Quantum bond vibrations in an acyclic C₁₄H₁₆ skeleton

In a Su–Schrieffer–Heeger model without Coulomb terms, 14 π electrons in all, each of spin ½, move on 14 carbon atoms, bonded along 1–2–3–4–5–6–7–8–9–10–11, 4–13–14, 7–12. The one-electron matrix h has −t on each of the 13 bonds, and each t is the coordinate of its own untruncated oscillator, with the potential (t − 1)²/κ and the quantum ω. In units of an unstrained bond's hopping, κ = 0.6 and ω = 0.1. Enclose the ground energy E, counted from the free oscillators' zero-point energy.

Bounds are rounded outwards (lower ones down, upper ones up), and both terms of a bond's energy are rounded so as to lower it. The tables' gaps come from the printed numbers.

At t = 1, det(x + h) = x¹⁴ − 13x¹² + 64x¹⁰ − 150x⁸ + 173x⁶ − 91x⁴ + 18x² − 1. The occupied Hückel levels are −2.117, −1.892, −1.475, −1.282, −0.886, −0.497, −0.300, which before rounding give −16.896. A Lewis structure that doubles 1–2, 3–4, 5–6, 7–12, 8–9, 10–11, 13–14, at t = 1.6, gives E ≤ −7·2.6 = −18.2.

At any geometry the electrons' energy is at least −tr|X|, with X = h − μ, and tr|X| ≤ tr(A + XA⁻¹X)/2 for every matrix A > 0. That is quadratic in the t's, so H lies above a set of softened harmonic oscillators. For μ = 0 and a diagonal A, each atom adds −A/2. A bond gains −ct², with c the mean of 1/A on its two atoms, and its ground energy is −c/(1 − κc) + (ω/2)(√(1 − κc) − 1).
A = 2, as in McClelland's bound, gives E ≥ −14·1 − 13(0.7143 + 0.0082) = −23.3925. Better, take A = 1.5 on the four atoms with one bond, 2 on the eight atoms with two bonds and 2.4 on the two atoms with three bonds:
three bonds of type 1–2: c = 7/12, 1 − κc = 13/20, energy −0.8975 − 0.0097
one bond of type 1–3: c = 13/24, 1 − κc = 27/40, energy −0.8025 − 0.009
four bonds of type 2–2: c = 1/2, 1 − κc = 7/10, energy −0.7143 − 0.0082
five bonds of type 2–3: c = 11/24, 1 − κc = 29/40, energy −0.6322 − 0.0075
So E ≥ −(4·1.5 + 8·2 + 2·2.4)/2 − 3·0.9072 − 1·0.8115 − 4·0.7225 − 5·0.6397 = −23.0216.

From above, relaxing the bonds to t = 1 + κp, with p the bond order, moves the levels to −2.85, −2.57, −2.07, −1.83, −1.37, −0.86, −0.57, at an elastic cost of 3.717. From the unrounded levels, that determinant gives E ≤ −20.533, and mixing in states with one phonon and one electron–hole pair gives E ≤ −20.564 (30 ms). The unrounded levels' HOMO–LUMO gap goes from 0.600 to 1.147. The tables give upper minus lower bound relative to the upper bound's gain over Hückel, here 3.668. The choice A = |X|, with μ at the Fermi level, makes the inequality exact at one geometry. At the relaxed one its diagonal is 1.38, 1.92, 1.67, 2.08, 1.78, 1.74, 2.18, 1.75, 1.79, 1.91, 1.42, 1.28, 1.89, 1.44. The first two rows are worked above, and each later bound is a separate certificate with a full matrix A.
A | E ≥ | gap
a number | −23.3925 | 77%
by number of bonds | −23.0216 | 67%
|X| with every t ≈ 1.39 | −21.271 | 19%
|X| at the relaxed geometry | −20.701 | 3.7%
optimized (9 ms) | −20.699 | 3.7%

At the relaxed geometry the comparison potential touches the true one and is convex, so for classical nuclei that geometry is the global minimum (to 10⁻⁶ in energy). The optimized A leaves frequencies of 0.62, 0.63, 0.66, 0.68, 0.70, 0.73, 0.74, 0.78, 0.81, 0.83, 0.84, 0.85, 0.86 times ω. Against the determinant it loses 0.166, 1.1% of that in the potential's minimum and 98.9% in zero-point energy, while the phonon admixture gains 0.031. Uncertified:
bonds | Hückel p | relaxed t | mean t in the lower bound
1–2 | 0.85 | 1.54 | 1.53
2–3 | 0.52 | 1.26 | 1.26
3–4 | 0.69 | 1.46 | 1.45
4–5 | 0.47 | 1.24 | 1.25
4–13, 7–8 | 0.43 | 1.22 | 1.22
5–6 | 0.79 | 1.51 | 1.50
6–7 | 0.44 | 1.22 | 1.23
7–12 | 0.78 | 1.51 | 1.50
8–9 | 0.80 | 1.52 | 1.51
9–10 | 0.48 | 1.24 | 1.24
10–11 | 0.87 | 1.55 | 1.54
13–14 | 0.89 | 1.56 | 1.55

one change | range of relaxed t | E ≥, relaxed A | E ≥, optimized A | E ≤ | gap
ω = 0.03 | as above | −20.584 | −20.584 | −20.542 | 1.2%
ω = 0.3 | as above | −21.035 | −21.019 | −20.618 | 11%
ω = 0.5 | as above | −21.369 | −21.328 | −20.666 | 18%
ω = 1 | as above | −22.205 | −22.059 | −20.762 | 34%
κ = 0.1 | 1.04 to 1.09 | −17.528 | −17.527 | −17.498 | 4.8%
κ = 0.2 | 1.08 to 1.18 | −18.159 | −18.159 | −18.103 | 4.6%
κ = 0.3 | 1.12 to 1.27 | −18.792 | −18.791 | −18.713 | 4.3%
κ = 1.2 | 1.37 to 2.14 | −24.577 | −24.574 | −24.363 | 2.8%
κ = 1.5 | 1.43 to 2.43 | −26.544 | −26.542 | −26.305 | 2.5%